Quantum bond vibrations in an acyclic C₈H₁₀⁺ skeleton

In a Su–Schrieffer–Heeger model without Coulomb terms, 7 π electrons in all, each of spin ½, move on 8 carbon atoms, bonded along 1–2–3–4–5–6–7, 3–8. The one-electron matrix h has −t on each of the 7 bonds, and each t is the coordinate of its own untruncated oscillator, with the potential (t − 1)²/κ and the quantum ω. In units of an unstrained bond's hopping, κ = 0.5 and ω = 0.05. Enclose the ground energy E, counted from the free oscillators' zero-point energy.

Bounds are rounded outwards (lower ones down, upper ones up), and both terms of a bond's energy are rounded so as to lower it. The tables' gaps come from the printed numbers.

At t = 1, det(x + h) = x⁸ − 7x⁶ + 14x⁴ − 8x² + 1. The occupied Hückel levels are −1.989, −1.486, −0.813, −0.416, the last singly, which before rounding give −8.993. A Lewis structure that doubles 1–2, 3–8, 4–5, at t = 1.5, gives E ≤ −3·2.5 = −7.5.

At any geometry the electrons' energy is at least −tr|X| − μ, with X = h − μ, and tr|X| ≤ tr(A + XA⁻¹X)/2 for every matrix A > 0. That is quadratic in the t's, so H lies above a set of softened harmonic oscillators. For μ = 0 and a diagonal A, each atom adds −A/2. A bond gains −ct², with c the mean of 1/A on its two atoms, and its ground energy is −c/(1 − κc) + (ω/2)(√(1 − κc) − 1).
A = 1.8, as in McClelland's bound, gives E ≥ −8·0.9 − 7(0.7693 + 0.0038) = −12.6117. Better, take A = 1.4 on the three atoms with one bond, 1.9 on the four atoms with two bonds and 2.3 on the one atom with three bonds:
two bonds of type 1–2: c = 165/266, 1 − κc = 367/532, energy −0.8992 − 0.0043
one bond of type 1–3: c = 185/322, 1 − κc = 459/644, energy −0.8062 − 0.0039
two bonds of type 2–2: c = 10/19, 1 − κc = 14/19, energy −0.7143 − 0.0036
two bonds of type 2–3: c = 210/437, 1 − κc = 332/437, energy −0.6326 − 0.0033
So E ≥ −(3·1.4 + 4·1.9 + 1·2.3)/2 − 2·0.9035 − 1·0.8101 − 2·0.7179 − 2·0.6359 = −12.3747.

From above, relaxing the bonds to t = 1 + κp, with p the bond order, moves the levels to −2.57, −1.98, −1.18, −0.61, at an elastic cost of 1.537. From the unrounded levels, that determinant gives E ≤ −10.5203, and mixing in states with one phonon and one electron–hole pair gives E ≤ −10.5301 (20 ms). The tables give upper minus lower bound relative to the upper bound's gain over Hückel, here 1.5371. The choice A = |X|, with μ at the Fermi level, makes the inequality exact at one geometry, but here μ lies on the half-filled level, so |X| is singular. The first two rows are worked above, and the last bound is a separate certificate with a full matrix A.
A | E ≥ | gap
a number | −12.6117 | 135%
by number of bonds | −12.3747 | 120%
optimized (40 ms) | −10.6843 | 10%

The optimized A leaves frequencies of 0.16, 0.34, 0.55, 0.64, 0.78, 0.83, 0.86 times ω. Against the determinant it loses 0.1640, 56% of that in the potential's minimum and 44% in zero-point energy, while the phonon admixture gains 0.0098. Uncertified:
bonds | relaxed t | mean t in the lower bound
1–2 | 1.45 | 1.45
2–3 | 1.19 | 1.19
3–4, 5–6 | 1.26 | 1.26
3–8 | 1.34 | 1.34
4–5 | 1.33 | 1.33
6–7 | 1.40 | 1.40

one change | range of relaxed t | E ≥, optimized A | E ≤ | gap
ω = 0.03 | as above | −10.655 | −10.526 | 8.4%
ω = 0.3 | as above | −10.969 | −10.570 | 25%
ω = 0.5 | as above | −11.152 | −10.596 | 35%
ω = 1 | as above | −11.548 | −10.646 | 55%
κ = 0.1 | 1.04 to 1.09 | −9.351 | −9.299 | 17%
κ = 0.2 | 1.08 to 1.18 | −9.685 | −9.606 | 13%
κ = 0.3 | 1.12 to 1.27 | −10.018 | −9.913 | 11%
κ = 1.2 | 1.39 to 2.12 | −13.076 | −12.705 | 10%
κ = 1.5 | 1.46 to 2.41 | −14.129 | −13.644 | 10%